Stability against breakup of α p̄ μ⁻ μ⁻

Four point charges move in continuous three-dimensional space, with H = Σ pᵢ²/2mᵢ + Σᵢ<ⱼ qᵢqⱼ/rᵢⱼ and ħ = 1. Particles 1 to 4 are α, p̄, μ⁻, μ⁻, with charges +2, −1, −1, −1 and masses 35.28, 8.88, 1, 1 in muon masses, so that energies are in muonic hartree. Only Coulomb forces act, and nothing decays. E is the bottom of the spectrum, at zero total momentum, with identical particles symmetric in space. Labels such as 12 name groups of particles. Is there a bound state, and by how much?

All bounds are rounded outwards (lower ones down, upper ones up). Percentages come from the printed numbers and, except the first trial function's, are rounded down.

By the HVZ theorem the continuum starts at the lowest breakup into two fragments. A trial energy proves binding only against lower bounds on those. A fragment with no attraction counts as 0, and a pair with attraction −g/r and ν = 1/mᵢ + 1/mⱼ has −g²/(2ν). Triples are bounded below by a verified local energy (Barta) or by their pairs. Upper bounds come from Gaussians or from their own breakups. Rounded outwards:
12 (α p̄): g = 2, ν = 1/35.28 + 1/8.88, energy [−14.1887, −14.1886]
13 (α μ⁻), 14: g = 2, ν = 1/35.28 + 1, energy [−1.9449, −1.9448]
123 (α p̄ μ⁻), 124: [−14.7128, −14.6860], at least 3.5% below its pair 12
134 (α μ⁻ μ⁻): [−2.8317, −2.8197], at least 44% below its pair 13

The breakups, up to symmetry, are:
fragments | their charges | energy
123 + 4 | 0, −1 | [−14.7128, −14.6860]
12 + 34 | +1, −2 | [−14.1887, −14.1886]
134 + 2 | 0, −1 | [−2.8317, −2.8197]
13 + 24 | +1, −2 | [−1.9449, −1.9448]
234 + 1 | −3, +2 | 0
The lowest is 123 + 4.

A first trial function is exp(−Σ aᵢⱼrᵢⱼ²), with a₁₂ = 57, a₁₃ = a₁₄ = 0.11 and the rest zero. Its kinetic energy is (3/2)Σaν ≈ (3/2)(57 × 0.1410 + 2 × 0.11 × 1.028) ≈ 12.39. Each ⟨1/r⟩ is √(8/(πΩ)), where Ω is the pair's resistance in a network of conductances aᵢⱼ: Ω₁₂ = 0.01754, Ω₁₃ = Ω₁₄ = 9.091, Ω₂₃ = Ω₂₄ = 9.108, Ω₃₄ = 18.18. The potential energy is −2 × 12.05 − 4 × 0.5293 + 2 × 0.5288 + 0.3743 ≈ −24.79. The total, about −12.40, is 16% short of −14.7128.

Sums of such Gaussians, symmetrized and with every aᵢⱼ locally optimized as a random search adds terms, under a growing cap on their widths, give in ball arithmetic the upper bounds U. Margins are relative, and rounded down.
Gaussians | U | margin below −14.7128 | below −14.6860 (no proof) | seconds
1 | −12.47 | −15.3% | −15.1% | 0.04
3 | −14.53 | −1.25% | −1.07% | 0.1
8 | −14.67 | −0.291% | −0.109% | 0.3
20 | −14.7044 | −0.0571% | 0.125% | 1.0
60 | −14.7122 | −0.00408% | 0.178% | 2.8
200 | −14.7128 | 0% | 0.182% | 14

The best U is 0.027 below the fragments' own upper bound, but two upper bounds prove nothing. At this precision, binding stays unproved until 123 + 4 can be shown to lie above −14.7128. A separate splitting of H into triples gives E ≥ −14.779, so the binding energy is at most 0.0930.

In the last trial state (⟨1/r⟩ is rounded so as to raise the energy, and ⟨r⟩ is uncertified):
pairs | qᵢqⱼ | ⟨1/r⟩ | ⟨r⟩ | ⟨r⟩ of the pair alone
12 | −2 | 14.179 | 0.106 | 0.106
13, 14 | −2 | 0.68140 | 2.75 | 0.771
23, 24 | +1 | 0.67526 | 2.76 | –
34 | +1 | 0.30740 | 4.48 | –